Effective mass along ∇x from the ground state's density, in a hexagonal lattice with plane group p6mm

In the infinite continuum, H = −∇² + (∇²√ρ)/√ρ has ground state √ρ, where

ρ = 1 + 0.15 C₁ − 0.2 C₂ − 0.1 C₃
C₁ = cos(2x − y) + cos(x − 2y) + cos(x + y)
C₂ = cos 2x + cos 2y + cos(2x − 2y)
C₃ = cos(3x − 2y) + cos(3x − y) + cos(2x − 3y) + cos(2x + y) + cos(x − 3y) + cos(x + 2y)

The coordinates are the phases of the reciprocal basis vectors, in which ∇² = ∂x² + ∂x∂y + ∂y². For small k along ∇x the lowest band is φ|k|². Bound φ = m/m*, which is also a mean-field condensate's superfluid fraction at this density.

Bounds are rounded outwards (lower ones down, upper ones up). Percentages come from the printed numbers.

For periodic u, the state √ρ exp(iκ(x + u)) has energy κ²J, where J = ⟨ρ|∇(x + u)|²⟩ is a mean over the cell. The best u is exact to order κ², so φ = min J. Subdividing the cell proves 0.24 ≤ ρ ≤ 2.06, so φ ≥ 0.24. By Cauchy–Schwarz, any conserved current also gives a lower bound. A uniform one gives φ ≥ 1/⟨1/ρ⟩ ≥ 0.87. At fixed x, ρ averages to 1 − 0.2 cos 2x, so the best u(x) gives the harmonic mean of that, φ ≤ 0.980.

Any u has a residual r = ∇·ρ∇(x + u), and correcting it would lower J by exactly ⟨r (−∇·ρ∇)⁻¹ r⟩. Replacing ρ there by its extremes puts the minimum between J − R/0.24 and J − R/2.06, where R = ⟨r (−∇²)⁻¹ r⟩. These 25 waves are needed, with −∇²f = tf:

wave | t | mean square
f₁ = sin(2x − y) + sin(x + y) | 3 | 1
f₂ = sin 2x | 4 | 1/2
f₃ = sin 2y + sin(2x − 2y) | 4 | 1
f₄ = sin(3x − y) + sin(2x + y) | 7 | 1
f₅ = sin(3x − 2y) + sin(x + 2y) | 7 | 1
f₆ = sin(2x − 3y) − sin(x − 3y) | 7 | 1
f₇ = sin x | 1 | 1/2
f₈ = sin y + sin(x − y) | 1 | 1
f₉ = sin 3x | 9 | 1/2
f₁₀ = sin 3y + sin(3x − 3y) | 9 | 1
f₁₁ = sin(4x − 2y) + sin(2x + 2y) | 12 | 1
f₁₂ = sin(4x − y) + sin(3x + y) | 13 | 1
f₁₃ = sin(4x − 3y) + sin(x + 3y) | 13 | 1
f₁₄ = sin(3x − 4y) − sin(x − 4y) | 13 | 1
f₁₅ = sin 4x | 16 | 1/2
f₁₆ = sin 4y + sin(4x − 4y) | 16 | 1
f₁₇ = sin(5x − 2y) + sin(3x + 2y) | 19 | 1
f₁₈ = sin(5x − 3y) + sin(2x + 3y) | 19 | 1
f₁₉ = sin(3x − 5y) − sin(2x − 5y) | 19 | 1
f₂₀ = sin(5x − y) + sin(4x + y) | 21 | 1
f₂₁ = sin(5x − 4y) + sin(x + 4y) | 21 | 1
f₂₂ = sin(4x − 5y) − sin(x − 5y) | 21 | 1
f₂₃ = sin 5x | 25 | 1/2
f₂₄ = sin(6x − 3y) + sin(3x + 3y) | 27 | 1
f₂₅ = sin(6x − 2y) + sin(4x + 2y) | 28 | 1

∇x·∇C₁ = −1.5 f₁, ∇x·∇C₂ = −2 f₂ − f₃ and ∇x·∇C₃ = −2.5 f₄ − 2 f₅ − 0.5 f₆. So u = 0 has r = −0.225 f₁ + 0.4 f₂ + 0.2 f₃ + 0.25 f₄ + 0.2 f₅ + 0.05 f₆ and R = 0.225²×1/3 + 0.4²×(1/2)/4 + 0.2²×1/4 + 0.25²×1/7 + 0.2²×1/7 + 0.05²×1/7 ≈ 0.06188, giving 0.742 ≤ φ ≤ 0.970, which gains nothing from below. Next vary u in f₁, f₂, f₃ and f₄.

−∇·(C₁∇f₁) = (3/4) f₁ + (9/2) f₉ + (9/4) f₁₀ + 3 f₁₁
−∇·(C₂∇f₁) = (3/2) f₄ + (3/2) f₆ + 3 f₁₂ + 3 f₁₃
−∇·(C₃∇f₁) = (3/4) f₅ − (3/4) f₆ + (3/2) f₇ + (3/4) f₈ + (9/4) f₁₂ + (9/4) f₁₄ + 6 f₁₅ + 3 f₁₆ + (15/4) f₁₇ + (15/4) f₁₈
−∇·(C₁∇f₂) = 2 f₅ + (1/2) f₈ + (7/2) f₁₂
−∇·(C₂∇f₂) = f₃ + 3 f₁₁ + 4 f₁₅
−∇·(C₃∇f₂) = (1/2) f₈ + (3/2) f₁₀ + (5/2) f₁₃ + 4 f₁₇ + (9/2) f₂₀
−∇·(C₁∇f₃) = 2 f₄ − 2 f₆ + f₇ − (1/2) f₈ + (7/2) f₁₃ + (7/2) f₁₄
−∇·(C₂∇f₃) = 2 f₂ − f₃ + 3 f₁₁ + 4 f₁₆
−∇·(C₃∇f₃) = f₇ − (1/2) f₈ + 3 f₉ − (3/2) f₁₀ + (5/2) f₁₂ − (5/2) f₁₄ + 4 f₁₈ + 4 f₁₉ + (9/2) f₂₁ + (9/2) f₂₂
−∇·(C₁∇f₄) = 2 f₃ + (11/4) f₄ + (5/2) f₇ + (17/4) f₁₃ + 10 f₁₅ + (23/4) f₁₇
−∇·(C₂∇f₄) = (3/2) f₁ + f₈ + 3 f₁₀ + 4 f₁₂ + (11/2) f₁₈ + 6 f₂₀
−∇·(C₃∇f₄) = (7/4) f₅ + (7/4) f₆ + (1/4) f₈ + 3 f₁₁ + 4 f₁₆ + (21/4) f₂₀ + (21/4) f₂₁ + (25/2) f₂₃ + (27/4) f₂₄ + 7 f₂₅

With coefficients c₁, c₂, c₃ and c₄, J = 1 + 0.45 c₁ − 0.4 c₂ − 0.4 c₃ − 0.5 c₄ + 3.1125 c₁² − 0.6 c₁c₄ + 2 c₂² − 0.4 c₂c₃ + 4.2 c₃² + 0.6 c₃c₄ + 7.4125 c₄². Near its minimum, u = −0.07 f₁ + 0.11 f₂ + 0.05 f₃ + 0.03 f₄ has J ≈ 0.9461 and
r = 0.001875 f₁ − 0.02 f₂ + 0.003 f₃ − 0.008375 f₄ + 0.167 f₅ + 0.0545 f₆ − 0.02425 f₇ + 0.06225 f₉ + 0.050625 f₁₀ + 0.1365 f₁₁ − 0.079 f₁₂ − 0.059875 f₁₃ − 0.0545 f₁₄ + 0.001 f₁₅ + 0.031 f₁₆ − 0.008125 f₁₇ + 0.02675 f₁₈ + 0.02 f₁₉ + 0.10125 f₂₀ + 0.03825 f₂₁ + 0.0225 f₂₂ + 0.0375 f₂₃ + 0.02025 f₂₄ + 0.021 f₂₅.
Then R ≈ 0.008566 (its largest parts being 47% from f₅, 18% from f₁₁ and 5.7% from f₂₀), so 0.910 ≤ φ ≤ 0.942. The best u has the symmetry of ∇x·∇ρ, and all such waves up to a cutoff give:

symmetrized waves in u | J ≤ | φ ≥ | φ ≤ | width/(1 − φ) | time
8 with t ≤ 7 | 0.942 | 0.924 | 0.940 | 26% | 1 ms
19 with t ≤ 19 | 0.9386 | 0.9347 | 0.9381 | 5.4% | 0.6 ms
42 with t ≤ 43 | 0.93756 | 0.93734 | 0.93754 | 0.32% | 0.9 ms
94 with t ≤ 100 | 0.9374940 | 0.9374885 | 0.9374934 | 0.0078% | 1 ms
207 with t ≤ 223 | 0.93749195 | 0.93749186 | 0.93749194 | 0.00013% | 3 ms

So 1.06667583 ≤ m*/m ≤ 1.06667593. Second order in ρ − 1 gives 1 − 0.06188, which is provably too high, by about 1.0% of 1 − φ.

Changing the modulation gives:

ρ | second order | certified φ
1 + 0.075 C₁ − 0.1 C₂ − 0.05 C₃ | 0.9845 | [0.9847, 0.9848]
1 − 0.075 C₁ + 0.1 C₂ + 0.05 C₃ | 0.9845 | [0.9835, 0.9836]
1 + 0.15 C₁ − 0.1 C₃ | 0.9681 | [0.9675, 0.9676]
1 + 0.15 C₁ − 0.2 C₂ | 0.9531 | [0.9476, 0.9477]